Second-order bounds on the dipole moment μ_z of arsine

Arsine, AsH₃, has three equal bonds from As, spaced evenly about the z axis at the polar angle ∠HAsz, one of them in the yz plane. It has As–H = 1.53 Å and ∠HAsz = 56°. Ĥ is the Coulomb Hamiltonian of 8 electrons (28 more are frozen) in 8 orbitals: 7a₁² 5e⁴ 8a₁² of Hartree–Fock (RHF) in cc-pVDZ, and the span of their 4 most occupied MP2 natural virtuals. Its rounded integrals define a finite-basis problem, not the continuum one. Energies are in Eh, with totals counted from E(RHF) = −2235.898 Eh. The Fock levels are 7a₁ −0.829 (68% on As), 5e −0.491 (57% on H), 8a₁ −0.381 (84% on As), 6e 0.289 (58% on As), 9a₁ 0.478 (53% on H) and 10a₁ 0.610. Percentages are uncertified weights of orbitals on sets of like atoms and, below, of vectors in excitations i → a of the RHF determinant (only the largest are listed).

ψ is the lowest of 924 ¹A′ states (in Cs), and A is the dipole moment μ_z, Σqz over all charges q, about the centre of nuclear charge (in D). Operators are projected on these states. Enclose ⟨A⟩ in ψ with a width quadratic in the error of the trial states φ: configuration interaction with at most a given number of unpaired electrons, the seniority. A sharp floor under the second level may be used. Bounds are rounded outwards. Widths are taken from the printed bounds; other table entries, intermediate steps and diagnostics use unrounded values.

As exceptions, shares of the width and ratios quoted in the text come from the printed numbers. The bound s on the sine of φ's angle to ψ is rounded up.

The one-electron matrix of A has the rounded eigenvalues −4.68, −3.64 (×2), −3.03, −0.38, 1.33 (×2), 4.2, and the frozen electrons add 9.56. Filling the unrounded ones from either end with 4 pairs gives A₋ = −20.5 ≤ A ≤ A₊ = 22.6. The second ¹A′ level (82% 8a₁ → 6e), rounded down, is β = 0.341. A verified Cholesky factorization of Ĥ − β plus a rank-one term proves that only ψ lies below it (this step needs the whole matrix, and is not timed below). Let E and a be the means in φ, r = (Ĥ − E)φ, σ = ‖r‖ and f = (A − a)φ. By Temple and Eckart, the sine of φ's angle to ψ is at most s = σ/√(σ² + (β − E)²).

For x ⊥ φ, subtracting [Ĥ, |x⟩⟨φ| − |φ⟩⟨x|] from A leaves ⟨A⟩ unchanged since ψ is an eigenstate (the hypervirial theorem). In φ, the mean becomes a′ = a − 2⟨r, x⟩ and the spread ρ = ‖f − Kx‖, where K is Ĥ − E projected off φ. Splitting ψ along and across φ then puts ⟨A⟩ between a′ ∓ 2sρ + s²(A∓ − a′ ∓ 2σ‖x‖), and solving Kx ≈ f removes the term linear in s.

Seniority 4 has E = −0.0596 and σ = 0.02474, so s = 0.02474/√(0.02474² + 0.4006²) ≈ 0.0617. It has a = 0.433, ‖f‖ = 5.394 and ⟨r, f⟩ = 0.00267. On f, K has mean 0.73257 and root mean square 0.74606, so the best multiple is x = (0.73257/0.74606²) f = 1.32 f, with ρ = 5.394×√(1 − (0.73257/0.74606)²) ≈ 1.02. With x minimizing ρ among m vectors f, Kf, …:
m | ms | ρ | ‖x‖ | a′ | 2sρ | lower | upper
0 | – | 5.39 | 0 | 0.433 | 0.665 | −0.4 | 1.2
1 | 4 | 1.02 | 7.10 | 0.426 | 0.126 | 0.21 | 0.64
2 | 9 | 0.488 | 7.49 | 0.427 | 0.0602 | 0.28 | 0.58
4 | 16 | 0.132 | 7.69 | 0.428 | 0.0162 | 0.33 | 0.53
8 | 26 | 0.00755 | 7.71 | 0.428 | 0.000930 | 0.34 | 0.52
16 | 39 | 1.89×10⁻⁵ | 7.71 | 0.428 | 2.32×10⁻⁶ | 0.34 | 0.52

At m = 8 the bounds are 0.428 − 0.000930 − 0.00380×(20.93 + 0.38) and 0.428 + 0.000930 + 0.00380×(22.17 + 0.38). The two terms in ρ are then 1.0% of the width, against 83% at m = 0. The last x is 59% 5e → 6e, 20% 8a₁ → 10a₁ and 13% 8a₁ → 9a₁, and its largest contributions to a′ − a are −0.0036 (7a₁ 5e 8a₁ → 6e 9a₁ 10a₁), −0.0025 (5e² 8a₁ → 6e² 10a₁) and 0.0018 (7a₁ 5e² → 6e² 9a₁).

Diagonalization gives 0.428, from which these errors are counted. Each row uses the first m within 15% of its best width, and the last column divides its width by 0.0841, the distance from RHF's 0.3442 to the uncertified true 0.4283 (A₋ or A₊ marks a bound no better than that):
φ | dimension | σ | s | error of a | of the last a′ | width at m = 0 | m used | lower | upper | relative width
RHF | 1 | 0.273 | 0.626 | −0.084 | 0.020 | 33 | 2 | −11 | 13 | 290
seniority 0 | 70 | 0.201 | 0.479 | −0.079 | −0.0075 | 23 | 2 | −6 | 7 | 150
seniority 2 | 390 | 0.174 | 0.420 | −0.097 | −0.014 | 19 | 2 | −4.4 | 5.4 | 120
seniority 4 | 750 | 0.0247 | 0.0617 | 0.0049 | −7.0×10⁻⁵ | 1.6 | 8 | 0.34 | 0.52 | 2.1
seniority 6 | 910 | 0.00874 | 0.0219 | −0.00043 | −4.5×10⁻⁶ | 0.50 | 8 | 0.417 | 0.440 | 0.27

From seniority 0 to seniority 6, s falls 22-fold, the plain width 46-fold and the corrected one 570-fold. The RHF value, 0.3442, is first excluded by seniority 6, and that proves that correlation in this space raises ⟨A⟩ by 0.072 to 0.096 D. ⟨A⟩ is positive, as seniority 4 is the first to prove. Of the uncertified shift, 0.0841, changes of occupation (chiefly 5e −0.058, 8a₁ −0.036, 6e +0.071, 9a₁ +0.022 and 10a₁ +0.010) supply 0.0172. The other 0.0669 is off-diagonal, A_pq times the density matrix, with its largest terms from 5e–6e (4×2.24×0.0200 ≈ 0.18), 8a₁–10a₁ (2×2.51×(−0.0150) ≈ −0.075) and 8a₁–9a₁ (2×1.47×(−0.0182) ≈ −0.054).